Is there a gap in a qutrit chain with the moves 01 ↔ 02 and 10 ↔ 20?

Each site of an infinite chain has the states |0⟩, |1⟩, |2⟩, and H = Σhᵢ, where hᵢ acts on 2 consecutive sites as P₁ + P₂ + 2P₃, with orthogonal projectors on
P₁: 3|01⟩ − 2|02⟩
P₂: |10⟩ − |20⟩
P₃: the span of |11⟩, |12⟩, |22⟩
Bound Δ, the infimum of the positive spectrum over all finite defects and domain walls between zero-energy states.

All bounds are rounded outwards (lower ones down, upper ones up). The percentage width comes from the printed bounds.

The moves conserve the count N(1) + N(2). Up to period 3, the repeating pattern on which no term acts is 0.

Upper bounds. H maps a finite defect in such patterns only to other shapes and positions of it, and any positive level among these is at least Δ. A search of hundreds of defects for low levels gave these examples:
- …000 11 000…, …000 21 000…, …000 12 000… and …000 22 000… form a closed class, which stays in place. On it 26H = [[83,−12,−13,0], [−12,21,0,−13], [−13,0,83,−12], [0,−13,−12,73]]. Here the lowest level is at most 0.5970, a root of 13x³ − 91x² + 177x − 76.
- …000 101 000…, …000 201 000…, …000 102 000… and …000 202 000… form a closed class, which stays in place. On it 26H = [[62,−25,−25,0], [−25,52,0,−25], [−25,0,52,−25], [0,−25,−25,42]]. Here the lowest level is (26 − 5√26)/13 ≤ 0.03884.
- …000 1 000… and …000 2 000… form a closed class, which stays in place. On it 26H = [[31,−25], [−25,21]]. Here the lowest level is (26 − 5√26)/26 ≤ 0.0194194.

On 3 sites, h₁+h₂ splits the strings on which it acts into connected classes:
001 002 (and 1 more with this spectrum): [[9,−6], [−6,4]]/13, eigenvalues 0, 1
010 020: [[31,−25], [−25,21]]/26, characteristic polynomial 26x² − 52x + 1, eigenvalues (26 − 5√26)/26, (26 + 5√26)/26
011 021: [[35,−6], [−6,4]]/13, characteristic polynomial 13x² − 39x + 8, eigenvalues (39 − √1105)/26, (39 + √1105)/26
012 022 (and 1 more with this spectrum): [[35,−6], [−6,30]]/13, eigenvalues 2, 3
101 102 201 202: [[31,−12,−13,0], [−12,21,0,−13], [−13,0,31,−12], [0,−13,−12,21]]/26, eigenvalues 0, 1 (×2), 2
111 (and 3 more with this spectrum): 4
121 (and 3 more with this spectrum): 2
210 220: [[1,−1], [−1,5]]/2, characteristic polynomial x² − 3x + 1, eigenvalues (3 − √5)/2, (3 + √5)/2

A short certificate, checked exactly, is M = 0.625{h₁,h₂} + 0.375{h₂,h₃} + {h₁,h₃} + ΣᵢΣ_P aᵢ(P) g(P) Pᵢ ≥ 0, where h = Σg(P) P:
projector | g | a₁, a₂, a₃ | g − Σa
P₁ | 1 | 0.614, 0.369, 0.001 | 0.016
P₂ | 1 | 0.001, 0.614, 0.369 | 0.016
P₃ | 2 | 0.8, 0.4, 0.784 | 0.016
The anticommutators have total weight 1 at each distance up to 2, as in H², and farther terms commute and have products ≥ 0. So the translates of M add up to at most H² − 0.016H, and Δ ≥ 0.016. On the tightest classes of connected states on which a term acts, M is
0001 0002 (and 1 more with this spectrum): [[9,−6], [−6,4]]/13000, eigenvalues 0, 1/1000
0010 0020: eigenvalues 0.0000249, 1.46
0011 0021: eigenvalues 0.0197, 2.96
0100 0200: eigenvalues 0.0000221, 2.43
0101 0102 0201 0202: eigenvalues 0.0000221, 0.0248, 2.43, 5.16
0110 0120 0210 0220: eigenvalues 0.0429, 1.88, 3.65, 7.28
0121 0221: eigenvalues 4/5, 3.91
1001 1002 2001 2002: eigenvalues 0, 1/1000 (×2), 2.00
1010 1020 2010 2020: eigenvalues 0.0000249, 0.0314, 1.46, 4.68
1011 1021 2011 2021: eigenvalues 0.0197, 0.337, 2.96, 7.89
2100 2200: [[307,−932], [−932,3157]]/1000, eigenvalues 0.0293, 3.43
2101 2102 2201 2202: eigenvalues 0.0293, 0.442, 3.43, 7.77
2110 2120: [[3469,−1869], [−1869,3469]]/2000, eigenvalues 4/5, 2.67
2121: 4/5

Lower bounds. Let εₘ be the least nonzero level of m consecutive terms with open ends. Terms more than 1 apart commute, so their products are ≥ 0, and ‖h‖ ≤ 2. Squaring the block and adding its translates, as Knabe did, then gives Δ ≥ (mεₘ − 2)/(m − 1), which no length below makes positive. More flexibly, a semidefinite program makes Σᵢⱼhᵢhⱼ/(m − |i − j|) − γΣhᵢ/m + Y⊗1 − 1⊗Y ≥ 0 on the block, where Y acts on the excited states of m − 1 terms, within each class of strings that they connect. Over all translates Y cancels and only distant products are missing, so H² ≥ γH and Δ ≥ γ.
m | largest matrix | εₘ ≥ | in the class of | unknowns in Y | γ | seconds
2 | 4 | 0.0194 | 010 | 5 | 0.0194193 | 0.07
3 | 4 | 0.0194 | 0010 | – | not run | 0.03
4 | 8 | 0.0194 | 00010 | – | not run | 0.08
5 | 16 | 0.0194 | 000010 | – | not run | 0.2
6 | 16 | 0.0194 | 0000010 | – | not run | 0.5
7 | 32 | 0.0194 | 00000010 | – | not run | 1

What mattered at m = 2. Each version of that inequality is limited by a worst block state (uncertified), whose products at distance 0, 1, … add up to about the best γ, in units of its energy.
version | % of its energy in the leading parts of h | products by distance | γ
Y = 0 | P₁: 50, P₂: 50 | 1.000, −1.961 | none
full | P₁: 50, P₂: 50 | 1.0000, −0.9806 | 0.0194193

So 0.0194193 ≤ Δ ≤ 0.0194194, a width of under 0.001% of the upper bound.